Temple's inequality by Wick ordering in two dimensions

(a) A particle in two dimensions has H = −∇² + V with V = x⁴/5 + y⁴/4 + xy²/5 + 4y² (ħ²/2m = 1). E₀ is its lowest energy. Enclose E₀ from the mean and variance of H in a Gaussian.
(b) As in (a), with V = x⁴/5 + y⁴/4 + xy²/5 + x² + 4y².
(c) As in (a), with V = x⁴/5 + y⁴/4 + xy²/5 + 4x² + 4y².

Bounds are rounded outwards (lower ones down, upper ones up), and energy variances are rounded up. Gaps and percentages come from the rounded numbers as printed.

(a) The ground state is unchanged by every reversal of coordinates that keeps V; let E₁ be the next such level. With V₀ = 9x²/16 + 4y²,
  V − V₀ = (1/5)(x² − 49/32)² + (1/4)(y² + 2x/5)² + x²/100 − 2401/5120
V₀'s first such excited state is the one that grows as x times its Gaussian, at 3/4 + 2 + 3/2 = 17/4, so E₁ ≥ 17/4 − 2401/5120 > 37/10 = ρ. If E₁ ≥ ρ, then (H − E₀)(H − ρ) ≥ 0, so a state of mean energy η < ρ and variance σ² gives Temple's bounds η − σ²/(ρ − η) ≤ E₀ ≤ η.

If a Gaussian φ² gives x the variance α, the Wick powers :x²: = x² − α, :x³: = x³ − 3αx and :x⁴: = x⁴ − 6αx² + 3α² are orthogonal, with ⟨(:xⁿ:)²⟩ = n!αⁿ. Mixed powers are their products. In them, the constant term of Hφ/φ is η and the rest gives σ².

Take φ = e^(−x²/2 − y²), with variances (1/2, 1/4). Then
  Hφ/φ = x⁴/5 + y⁴/4 + xy²/5 − x² + 3
    = (1/5):x⁴: + (1/4):y⁴: + (1/5):xy²: − (2/5):x²: + (3/8):y²: + (1/20):x: + 863/320
  σ² = (1/5)²(3/2) + (1/4)²(3/32) + (1/5)²(1/16) + (2/5)²(1/2) + (3/8)²(1/8) + (1/20)²(1/2) ≤ 0.168
with 48% of that from :x²:. So η = 863/320 and E₀ ≥ 863/320 − 0.168/(37/10 − 863/320) > 2.529.

Take φ = e^(−9x²/20 − y²), with variances (5/9, 1/4). Then
  Hφ/φ = x⁴/5 + y⁴/4 + xy²/5 − 81x²/100 + 29/10
    = (1/5):x⁴: + (1/4):y⁴: + (1/5):xy²: − (43/300):x²: + (3/8):y²: + (1/20):x: + 23173/8640
  σ² = (1/5)²(5000/2187) + (1/4)²(3/32) + (1/5)²(5/72) + (43/300)²(50/81) + (3/8)²(1/8) + (1/20)²(5/9) ≤ 0.132
with 69% of that from :x⁴:. So η = 23173/8640 and E₀ ≥ 23173/8640 − 0.132/(37/10 − 23173/8640) > 2.552.

So 2.552 ≤ E₀ ≤ 2.683, a gap of 4.9% of the zero-point energy. Numerically (uncertified) E₀ ≈ 2.6635. On the same scale the lower bounds 2.529 and 2.552 miss it by 5.0% and 4.2%, and the upper bounds 2.697 and 2.683 by 1.3% and 0.73%.

(b) With V₀ = 25x²/16 + 4y²,
  V − V₀ = (1/5)(x² − 49/32)² + (1/4)(y² + 2x/5)² + x²/100 − 2401/5120
V₀'s first such excited state is the one that grows as x times its Gaussian, at 5/4 + 2 + 5/2 = 23/4, so E₁ ≥ 23/4 − 2401/5120 > 26/5 = ρ.

Take φ = e^(−3x²/4 − y²), with variances (1/3, 1/4). Then
  Hφ/φ = x⁴/5 + y⁴/4 + xy²/5 − 5x²/4 + 7/2
    = (1/5):x⁴: + (1/4):y⁴: + (1/5):xy²: − (17/20):x²: + (3/8):y²: + (1/20):x: + 1023/320
  σ² = (1/5)²(8/27) + (1/4)²(3/32) + (1/5)²(1/24) + (17/20)²(2/9) + (3/8)²(1/8) + (1/20)²(1/3) ≤ 0.199
with 81% of that from :x²:. So η = 1023/320 and E₀ ≥ 1023/320 − 0.199/(26/5 − 1023/320) > 3.0975.

Take φ = e^(−5x²/8 − 25y²/24), with variances (2/5, 6/25). Then
  Hφ/φ = x⁴/5 + y⁴/4 + xy²/5 − 9x²/16 − 49y²/144 + 10/3
    = (1/5):x⁴: + (1/4):y⁴: + (1/5):xy²: − (33/400):x²: + (71/3600):y²: + (6/125):x: + 5936/1875
  σ² = (1/5)²(384/625) + (1/4)²(31104/390625) + (1/5)²(144/3125) + (33/400)²(8/25) + (71/3600)²(72/625) + (6/125)²(2/5) ≤ 0.0346
with 71% of that from :x⁴:. So η = 5936/1875 and E₀ ≥ 5936/1875 − 0.0346/(26/5 − 5936/1875) > 3.1488.

So 3.1488 ≤ E₀ ≤ 3.1659, a gap of 0.54% of the zero-point energy. Numerically (uncertified) E₀ ≈ 3.16231. On the same scale the lower bounds 3.0975 and 3.1488 miss it by 2.0% and 0.43%, and the upper bounds 3.1969 and 3.1659 by 1.1% and 0.11%.

(c) With V₀ = 4x² + 4y²,
  V − V₀ = (1/5)(x² − 5/4)² + (1/4)(y² + 2x/5)² + 23x²/50 − 5/16
V₀'s first such excited state is the one that grows as x times its Gaussian, at 2 + 2 + 4 = 8, so E₁ ≥ 8 − 5/16 > 38/5 = ρ.

Take φ = e^(−x² − y²), with variances (1/4, 1/4). Then
  Hφ/φ = x⁴/5 + y⁴/4 + xy²/5 + 4
    = (1/5):x⁴: + (1/4):y⁴: + (1/5):xy²: + (3/10):x²: + (3/8):y²: + (1/20):x: + 1307/320
  σ² = (1/5)²(3/32) + (1/4)²(3/32) + (1/5)²(1/32) + (3/10)²(1/8) + (3/8)²(1/8) + (1/20)²(1/4) ≤ 0.0404
with 44% of that from :y²:. So η = 1307/320 and E₀ ≥ 1307/320 − 0.0404/(38/5 − 1307/320) > 4.0728.

Take φ = e^(−21x²/20 − 21y²/20), with variances (5/21, 5/21). Then
  Hφ/φ = x⁴/5 + y⁴/4 + xy²/5 − 41x²/100 − 41y²/100 + 21/5
    = (1/5):x⁴: + (1/4):y⁴: + (1/5):xy²: − (87/700):x²: − (37/700):y²: + (1/21):x: + 11999/2940
  σ² = (1/5)²(5000/64827) + (1/4)²(5000/64827) + (1/5)²(250/9261) + (87/700)²(50/441) + (37/700)²(50/441) + (1/21)²(5/21) ≤ 0.0116
with 42% of that from :y⁴:. So η = 11999/2940 and E₀ ≥ 11999/2940 − 0.0116/(38/5 − 11999/2940) > 4.0779.

So 4.0779 ≤ E₀ ≤ 4.0813, a gap of 0.083% of the zero-point energy. Numerically (uncertified) E₀ ≈ 4.08036. On the same scale the lower bounds 4.0728 and 4.0779 miss it by 0.19% and 0.060%, and the upper bounds 4.0844 and 4.0813 by 0.099% and 0.023%.